Temple and Schur bounds for Fe₄ as a sulfide-bridged cubane

All 4 sites are Fe³⁺ (s = 5/2). H = Σ J Sᵢ·Sⱼ over 6 bonds (model values, cm⁻¹):
J = 350 on 3–4
J = 330 on 1–3
J = 300 on 1–2, 2–4
J = 270 on 2–3
J = 250 on 1–4
Bound E(S), the lowest energy of total spin S, and find the ground state's spin.

Bounds are rounded outwards (lower ones down, upper ones up), and the squared elements w and the terms of Schur's sum are rounded up. Errors and differences come from the printed numbers.

With S(…) summing spins, H is H₀ = 250 S₁·S₄ + 330 S(1,4)·S₃ + 300 S(1,3,4)·S₂ plus V = −30 S₂·S₃ + 20 S₃·S₄. If S(1,4) and S(1,3,4) have spins a and b, H₀ has Kambe's levels ε = −40 a(a+1) + 15 b(b+1) + 150 S(S+1) − 4943.75. Piece by piece,
  −30 S₂·S₃ ≥ −30×(5/2)×(5/2) = −187.5
  20 S₃·S₄ ≥ −20×(5/2)×(5/2 + 1) = −175
So V ≥ −187.5 − 175 = −362.5.

By Weyl, a sector's nth level is at least its nth ε − 362.5; ρ is this bound for n = 2. Its first Kambe state has ⟨H⟩ = η ≥ E, where each bond of V adds J × projection factors × the dot product of the groups it joins. V's squared elements w to other states follow from 6j symbols, and only nonzero ones are listed. Temple gives E ≥ η − Σw/(ρ − η) if η < ρ. The Schur complement gives E ≥ L if L < ρ and Σ w/(ε − 362.5 − L) ≤ η − L.

S = 0, 6 multiplets: (a, b) = (5, 5/2) at ε = −6012.5, (4, 5/2) at −5612.5, (3, 5/2) at −5292.5, (2, 5/2) at −5052.5, …
  η = −6012.5 − 30×(−5/7)×(−35/4) + 20×(1/2)×(−15) = −6350, and ρ = −5975.
  To (4, 5/2) at −5612.5: w = 20²×275/144 < 763.9
  Temple: E ≥ −6350 − 763.9/375 ≥ −6352.04.
  Schur: L = −6352.03 works, as 763.9/377.03 ≤ 2.027 ≤ 2.03.

S = 1, 15 multiplets: (a, b) = (5, 5/2) at ε = −5712.5, (5, 7/2) at −5607.5, (4, 3/2) at −5387.5, (4, 5/2) at −5312.5, …
  η = −5712.5 − 30×(−5/7)×(−31/4) + 20×(1/2)×(−15) = −42200/7, between −6028.572 and −6028.571, and ρ = −5970.
  To (5, 7/2) at −5607.5: w = 30²×150/49 < 2756
  To (4, 5/2) at −5312.5: w = 20²×275/144 < 763.9
  Temple: E ≥ −6028.572 − 3519.9/58.571 ≥ −6088.67, worse than Weyl's −6075.
  Schur: L = −6060.88 works, as 2756/90.88 + 763.9/385.88 ≤ 30.326 + 1.98 = 32.306 ≤ 32.308.

Diagonalization certifies −6351.27545 ≤ E(0) ≤ −6351.27544. Errors from that upper end, relative to η − E ≈ −6350 + 6351.27544 = 1.27544, with Schur and Ritz keeping the lowest Kambe states exactly:
  Weyl: ≥ −6375 (1860%)
  Temple: ≥ −6352.04 (60%)
  1 state: ≥ −6352.03 (59%), ≤ −6350 (100%)
  2 states: ≥ −6351.2782 (0.22%), ≤ −6351.2704 (0.40%)
  3 states: ≥ −6351.27546 (<0.01%), ≤ −6351.27542 (<0.01%)
Second-order perturbation theory, −6350 − 763.9/400 ≈ −6351.91, is too low by 50% of η − E.

For other spins Weyl gives E(2) ≥ −5475 from (5, 5/2), E(3) ≥ −4575 from (5, 5/2), E(4) ≥ −3375 from (5, 5/2), and no less for the rest. So S = 0 is lowest, by between −6060.88 + 6351.27544 = 290.39544 and −6028.571 + 6351.27545 = 322.70445 cm⁻¹.